The spinless Salpeter equation for a particle of mass 0.5 in a potential that changes its power

In the continuum in three dimensions (ħ = c = 1), H = √(p² + 0.25) + V(r), with V = 30r²/√(1 + r²). Bound the lowest level E for ℓ = 0, 1 and 3. Gaps are relative to the kinetic energy, without the rest mass.

Bounds are rounded outwards (lower ones down, upper ones up). Gaps and other percentages come from the printed numbers.

Two local substitutes for the root give lower bounds. One is Herbst's inequality, which in the sector ℓ is |p| ≥ C/r with C = 2Γ(ℓ/2 + 1)²/Γ(ℓ/2 + ½)². It's applied after √(p² + 0.25) ≥ s|p| + 0.5√(1 − s²) for any s in [0, 1]. The other uses that the square root is operator monotone: for any φ(r), 0.25 + p² ≥ M = 0.25 + φ′ + (2ℓ + 2)φ/r − φ², so H ≥ V + √M if M ≥ 0. From above, the root lies below each tangent (0.25 + p² + μ²)/(2μ), which gives a Schrödinger operator, and Ritz's method can take it exactly in momentum space. All bounds are proved in interval arithmetic. Brackets show the gap to the best bound on the other side.

For ℓ = 0, where the kinetic energy is about 4.17 (uncertified):
- With C = 2/π and s = 0.99, V + 0.99C/r ≥ 4.282, with its minimum at r ≈ 0.22, and the mass adds about 0.071, so E ≥ 4.35 (67%).
- φ = 1.2r/(0.04 + r²) gives M = 0.25 + 3.6/(0.04 + r²) − 3.84r²/(0.04 + r²)² and E ≥ 5.29 (44%), tightest at r ≈ 0.28.
- φ = 1.3r/(0.04 + r²) − 22r e^(−10r) gives M = 0.25 + 3.9/(0.04 + r²) − 4.29r²/(0.04 + r²)² − 66e^(−10r) + 220r e^(−10r) + 57.2r²e^(−10r)/(0.04 + r²) − 484r²e^(−20r) and E ≥ 5.59 (37%), tightest at r ≈ 0 and 0.27.
- The best φ solves a Klein–Gordon problem: a validated node count shows 0.25 + p² ≥ max(6.33 − V, 0)², so E ≥ 6.33 (19%).
- The nonrelativistic tangent μ = 0.5 adds 0.5 to the level of p² + V, at most 14.890, so E ≤ 15.39 (217%).
- The tangent μ = 4.9 adds about 2.476 to the level of p²/9.8 + V, at most 5.071, so E ≤ 7.55 (29%).
- The radial function e^(−5.6r) has ⟨V⟩ ≈ 2.603 and ⟨p²⟩ = 31.36, so Jensen's inequality would put its kinetic term below 5.623. Its momentum density, ∝ p²/(p² + 31.36)⁴, gives about 4.790, so E ≤ 7.40 (26%).
- Polynomials of 4, 6 and 8 terms times e^(−8r) give E ≤ 7.1431, 7.1330 and 7.1327 (1.2 s).
So 6.33 ≤ E ≤ 7.1327, a gap of 19%. The last Ritz step gained under 0.1% of that.

For ℓ = 1, where the kinetic energy is about 6.12 (uncertified):
- With C = π/2 and s = 1, V + C/r ≥ 7.819, with its minimum at r ≈ 0.31, so E ≥ 7.81 (39%).
- φ = 8e^(−r) gives M = 0.25 + 32e^(−r)/r − 8e^(−r) − 64e^(−2r) and E ≥ 8.67 (25%), tightest at r ≈ 0.34.
- φ = 8e^(−r) − 117r e^(−10r) gives M = 0.25 + 32e^(−r)/r − 8e^(−r) − 64e^(−2r) − 585e^(−10r) + 1170r e^(−10r) + 1872r e^(−11r) − 13689r²e^(−20r) and E ≥ 9.22 (16%), tightest at r ≈ 0.28.
- The best φ gives E ≥ 9.83 (5.8%).
- The nonrelativistic tangent μ = 0.5 adds 0.5 to the level of p² + V, at most 23.930, so E ≤ 24.43 (239%).
- The tangent μ = 6.8 adds about 3.418 to the level of p²/13.6 + V, at most 7.127, so E ≤ 10.55 (12%).
- The radial function r e^(−7.4r) has ⟨V⟩ ≈ 3.696 and ⟨p²⟩ = 54.76, so Jensen's inequality would put its kinetic term below 7.417. Its momentum density, ∝ p⁴/(p² + 54.76)⁶, gives about 6.723, so E ≤ 10.42 (9.6%).
- Polynomials of 4, 6 and 8 terms times r e^(−12r) give E ≤ 10.1837, 10.1822 and 10.1822 (1.3 s).
So 9.83 ≤ E ≤ 10.1822, a gap of 5.8%. The last Ritz step gained under 0.1% of that.

For ℓ = 3, where the kinetic energy is about 9.26 (uncertified):
- With C = 9π/8 and s = 1, V + C/r ≥ 13.286, with its minimum at r ≈ 0.41, so E ≥ 13.28 (20%).
- φ = 49r e^(−2r) gives M = 0.25 + 441e^(−2r) − 98r e^(−2r) − 2401r²e^(−4r) and E ≥ 14.55 (6.6%), tightest at r ≈ 0.44.
- φ = 52r e^(−2r) − 26r e^(−5r) gives M = 0.25 + 468e^(−2r) − 104r e^(−2r) − 2704r²e^(−4r) − 234e^(−5r) + 130r e^(−5r) + 2704r²e^(−7r) − 676r²e^(−10r) and E ≥ 14.66 (5.4%), tightest at r ≈ 0.40.
- The best φ gives E ≥ 15.04 (1.3%).
- The nonrelativistic tangent μ = 0.5 adds 0.5 to the level of p² + V, at most 40.283, so E ≤ 40.79 (278%).
- The tangent μ = 9.9 adds about 4.963 to the level of p²/19.8 + V, at most 10.501, so E ≤ 15.47 (4.6%).
- The radial function r³ e^(−10r) has ⟨V⟩ ≈ 5.898 and ⟨p²⟩ = 100, so Jensen's inequality would put its kinetic term below 10.013. Its momentum density, ∝ p⁸/(p² + 100)¹⁰, gives about 9.475, so E ≤ 15.38 (3.7%).
- Polynomials of 4, 6 and 8 terms times r³ e^(−15r) give E ≤ 15.1610, 15.1594 and 15.1594 (1.4 s).
So 15.04 ≤ E ≤ 15.1594, a gap of 1.3%. The last Ritz step gained under 0.1% of that.

The step from ℓ = 0 to ℓ = 1 is therefore between 2.6 and 3.9.